Quantum bond vibrations in an acyclic C₁₁H₁₃⁺ skeleton

In a Su–Schrieffer–Heeger model without Coulomb terms, 10 π electrons in all, each of spin ½, move on 11 carbon atoms, bonded along 1–2–3–4–5–6–7–8–9, 2–11, 5–10. The one-electron matrix h has −t on each of the 10 bonds, and each t is the coordinate of its own untruncated oscillator, with the potential (t − 1)²/κ and the quantum ω. In units of an unstrained bond's hopping, κ = 0.8 and ω = 0.1. Enclose the ground energy E, counted from the free oscillators' zero-point energy.

Bounds are rounded outwards (lower ones down, upper ones up), and both terms of a bond's energy are rounded so as to lower it. The tables' gaps come from the printed numbers.

At t = 1, det(x + h) = x(x² − 2)(x⁴ − 4x² − x + 1)(x⁴ − 4x² + x + 1). The occupied Hückel levels are −2.061, −1.764, −1.414, −0.694, −0.396, which before rounding give −12.660. A Lewis structure that doubles 2–11, 3–4, 5–10, 6–7, 8–9, at t = 1.8, gives E ≤ −5·2.8 = −14.

At any geometry the electrons' energy is at least −tr|X| − μ, with X = h − μ, and tr|X| ≤ tr(A + XA⁻¹X)/2 for every matrix A > 0. That is quadratic in the t's, so H lies above a set of softened harmonic oscillators. For μ = 0 and a diagonal A, each atom adds −A/2. A bond gains −ct², with c the mean of 1/A on its two atoms, and its ground energy is −c/(1 − κc) + (ω/2)(√(1 − κc) − 1).
A = 2.2, as in McClelland's bound, gives E ≥ −11·1.1 − 10(0.7143 + 0.0102) = −19.345. Better, take A = 1.7 on the four atoms with one bond, 2.2 on the five atoms with two bonds and 2.7 on the two atoms with three bonds:
one bond of type 1–2: c = 195/374, 1 − κc = 109/187, energy −0.8945 − 0.0119
three bonds of type 1–3: c = 220/459, 1 − κc = 283/459, energy −0.7774 − 0.0108
three bonds of type 2–2: c = 5/11, 1 − κc = 7/11, energy −0.7143 − 0.0102
three bonds of type 2–3: c = 245/594, 1 − κc = 199/297, energy −0.6156 − 0.0091
So E ≥ −(4·1.7 + 5·2.2 + 2·2.7)/2 − 1·0.9064 − 3·0.7882 − 3·0.7245 − 3·0.6247 = −18.9186.

From above, relaxing the bonds to t = 1 + κp, with p the bond order, moves the levels to −3.01, −2.62, −2.16, −1.28, −0.86, at an elastic cost of 3.643. From the unrounded levels, that determinant gives E ≤ −16.213, and mixing in states with one phonon and one electron–hole pair gives E ≤ −16.244 (30 ms). The unrounded levels' HOMO–LUMO gap goes from 0.396 to 0.856. The tables give upper minus lower bound relative to the upper bound's gain over Hückel, here 3.584. The choice A = |X|, with μ at the Fermi level, makes the inequality exact at one geometry. At the relaxed one its diagonal is 1.24, 2.46, 1.93, 1.96, 2.36, 1.94, 1.97, 2.09, 1.62, 1.48, 1.24. The first two rows are worked above, and the last bound is a separate certificate with a full matrix A.
A | E ≥ | gap
a number | −19.345 | 87%
by number of bonds | −18.9186 | 75%
|X| with every t ≈ 1.50 | no bound: the oscillators are unstable | undefined
|X| at the relaxed geometry | no bound: the oscillators are unstable | undefined
optimized (20 ms) | −16.414 | 4.7%

The optimized A leaves frequencies of 0.23, 0.45, 0.52, 0.59, 0.62, 0.67, 0.73, 0.79, 0.81, 0.82 times ω. Against the determinant it loses 0.201, 5.8% of that in the potential's minimum and 94.2% in zero-point energy, while the phonon admixture gains 0.031. Uncertified:
bonds | Hückel p | relaxed t | mean t in the lower bound
1–2, 2–11 | 0.65 | 1.54 | 1.53
2–3 | 0.40 | 1.26 | 1.26
3–4 | 0.83 | 1.71 | 1.69
4–5 | 0.42 | 1.27 | 1.28
5–6 | 0.44 | 1.28 | 1.29
5–10 | 0.79 | 1.70 | 1.67
6–7 | 0.80 | 1.70 | 1.67
7–8 | 0.48 | 1.30 | 1.31
8–9 | 0.87 | 1.74 | 1.73

one change | range of relaxed t | E ≥, relaxed A | E ≥, optimized A | E ≤ | gap
ω = 0.03 | as above | unstable | −16.277 | −16.222 | 1.5%
ω = 0.3 | as above | unstable | −16.769 | −16.300 | 13%
ω = 0.5 | as above | unstable | −17.094 | −16.349 | 20%
ω = 1 | as above | unstable | −17.838 | −16.447 | 37%
κ = 0.1 | 1.04 to 1.09 | −13.127 | −13.126 | −13.098 | 6.4%
κ = 0.2 | 1.08 to 1.18 | −13.594 | −13.593 | −13.540 | 6.0%
κ = 0.3 | 1.11 to 1.27 | −14.062 | −14.059 | −13.985 | 5.6%
κ = 1.2 | 1.34 to 2.13 | unstable | −18.332 | −18.092 | 4.4%
κ = 1.5 | 1.40 to 2.43 | unstable | −19.794 | −19.496 | 4.4%